Ground-state bootstrap of two coupled Kerr oscillators with two-photon driving

Bosonic modes a and b have, with no cut-off on the number of quanta,
  H = a†²a² − 3a†a − (a†² + a²) + b†²b² − 3b†b − (b†² + b²) − (a†b + b†a) − 0.25(a†²b + b†a²).
Bound its lowest eigenvalue E₀ on both sides.

Bounds, including derived ones, are rounded outwards (lower ones down, upper ones up). Widths and growth factors come from the printed numbers, and keep two significant digits.

Means are taken in a ground state, averaged over complex conjugation, so they are real. The equations of motion are
  [a, H] = 2a†a² − 0.5a†b − 2a† − 3a − b
  [b, H] = 2b†b² − 0.25a² − a − 2b† − 3b
Stationarity, ⟨[O, H]⟩ = 0, gives
  O = a: 2⟨a†a²⟩ − 0.5⟨b†a⟩ − 5⟨a⟩ − ⟨b⟩ = 0
  O = b: 2⟨b†b²⟩ − 0.25⟨a²⟩ − ⟨a⟩ − 5⟨b⟩ = 0
  O = a²: 4⟨a†a³⟩ − ⟨a†ab⟩ − 4⟨a²⟩ − 4⟨a†a⟩ − 2⟨ab⟩ − 0.5⟨b⟩ − 2 = 0
  O = a†b: −2⟨a†b†a²⟩ + 2⟨b†²ab⟩ − 0.25⟨a†a²⟩ + 0.5⟨b†ab⟩ − ⟨a†a⟩ + ⟨b†b⟩ = 0
  O = ab: 2⟨a†a²b⟩ + 2⟨b†ab²⟩ − 0.25⟨a³⟩ − 0.5⟨b†²a⟩ − ⟨a²⟩ − 6⟨ab⟩ − 4⟨b†a⟩ − ⟨b²⟩ = 0
No operator lowers the ground energy, so ⟨O†[H, O]⟩ ≥ 0:
  O = a: −2⟨a†²a²⟩ + 0.5⟨b†a²⟩ + 2⟨a²⟩ + 3⟨a†a⟩ + ⟨b†a⟩ ≥ 0
  O = a†: 2⟨a†²a²⟩ − 0.5⟨b†a²⟩ − 2⟨a²⟩ + ⟨a†a⟩ − ⟨b†a⟩ − 3 ≥ 0
  O = b: −2⟨b†²b²⟩ + 0.25⟨b†a²⟩ + ⟨b†a⟩ + 2⟨b²⟩ + 3⟨b†b⟩ ≥ 0
  O = b†: 2⟨b†²b²⟩ − 0.25⟨b†a²⟩ − ⟨b†a⟩ − 2⟨b²⟩ + ⟨b†b⟩ − 3 ≥ 0
  O = a†a: ⟨b†a²⟩ + 4⟨a²⟩ + ⟨b†a⟩ ≥ 0
  O = a†b: 2⟨a†²b†a²b⟩ − 2⟨a†b†²ab²⟩ + 0.25⟨a†b†a³⟩ − 0.5⟨b†²a²b⟩ + ⟨a†b†a²⟩ − 2⟨b†a²b⟩ + 2⟨a†ab²⟩ + 4⟨a†b†ab⟩ − ⟨b†²ab⟩ − 2⟨b†²b²⟩ + 0.25⟨b†a²⟩ + ⟨b†a⟩ + 2⟨b²⟩ ≥ 0

By themselves, squares O†O with O above degree 2 add nothing, since their leading terms can't cancel. They count in the rows that impose both ⟨O†O⟩ ≥ 0 and ⟨O†[H, O]⟩ ≥ 0. The table has the least and greatest ⟨H⟩ that the constraints allow, for all O up to a degree, from exactly checked semidefinite duals. The width between them is relative to 1.09, the best upper bound's gain over the best coherent state, whose energy is about −20.842.

constraints | free moments | lower | upper | width | seconds
squares only | 37 | −21.959 | none | — | 0.05
both, degree 2 | 55 | −21.957 | −4.214 | 16 | 0.2
both, degree 3 | 126 | −21.9324442 | −8.985 | 12 | 2
both, degree 4 | 236 | −21.93243687 | −12.434 | 8.7 | 24

A trial state with 30 oscillator states a mode gives E₀ ≤ −21.93243685. With constraints left out at degree 3, each bound's distance from the opposite end of the best interval, [−21.93243687, −21.93243685], grows by the factor in brackets:

restriction | lower | upper
O above degree 2 only annihilates | −21.9381 (×770) | −4.613 (×1.3)
O above degree 2 has at most one creation operator | −21.93310 (×90) | −6.011 (×1.2)
no O above degree 2 mixes modes | −21.93311 (×92) | −7.639 (×1.1)
⟨O†[H, O]⟩ ≥ 0 only to degree 2, stationarity kept | −21.93256 (×17) | −6.361 (×1.2)
⟨O†O⟩ only to degree 2 | −21.9418 (×1300) | −7.689 (×1.1)

With ⟨H⟩ at most the trial state's energy, the constraints bound other means, beside uncertified values.

mean of | certified at degree 3 | an optimum with squares only
a†a | [3.62783, 3.62788] | 3.63
b†b | [3.45503, 3.45507] | 3.46
a†²a² | [11.81846, 11.81868] | 11.76
a† + a | [3.77549, 3.77558] | 3.72
a†² + a² | [6.67529, 6.67541] | 6.67
a†b + b†a | [6.98273, 6.98282] | 6.97
a†b† + ab | [6.79822, 6.79835] | 6.79
a†b†ab | [12.29918, 12.29940] | 12.29

The best coherent state, rounded to a = 1.9 and b = 1.8, gives E₀ ≤ −20.809. The ratio ⟨a†²a²⟩/⟨a†a⟩² is in [0.8979, 0.8980], so the number distribution is narrower than Poisson's. The variance of a + a† is in [0.6759, 0.6769], below the vacuum's 1. The covariance of a†a and b†b is negative, in [−0.23540, −0.23486].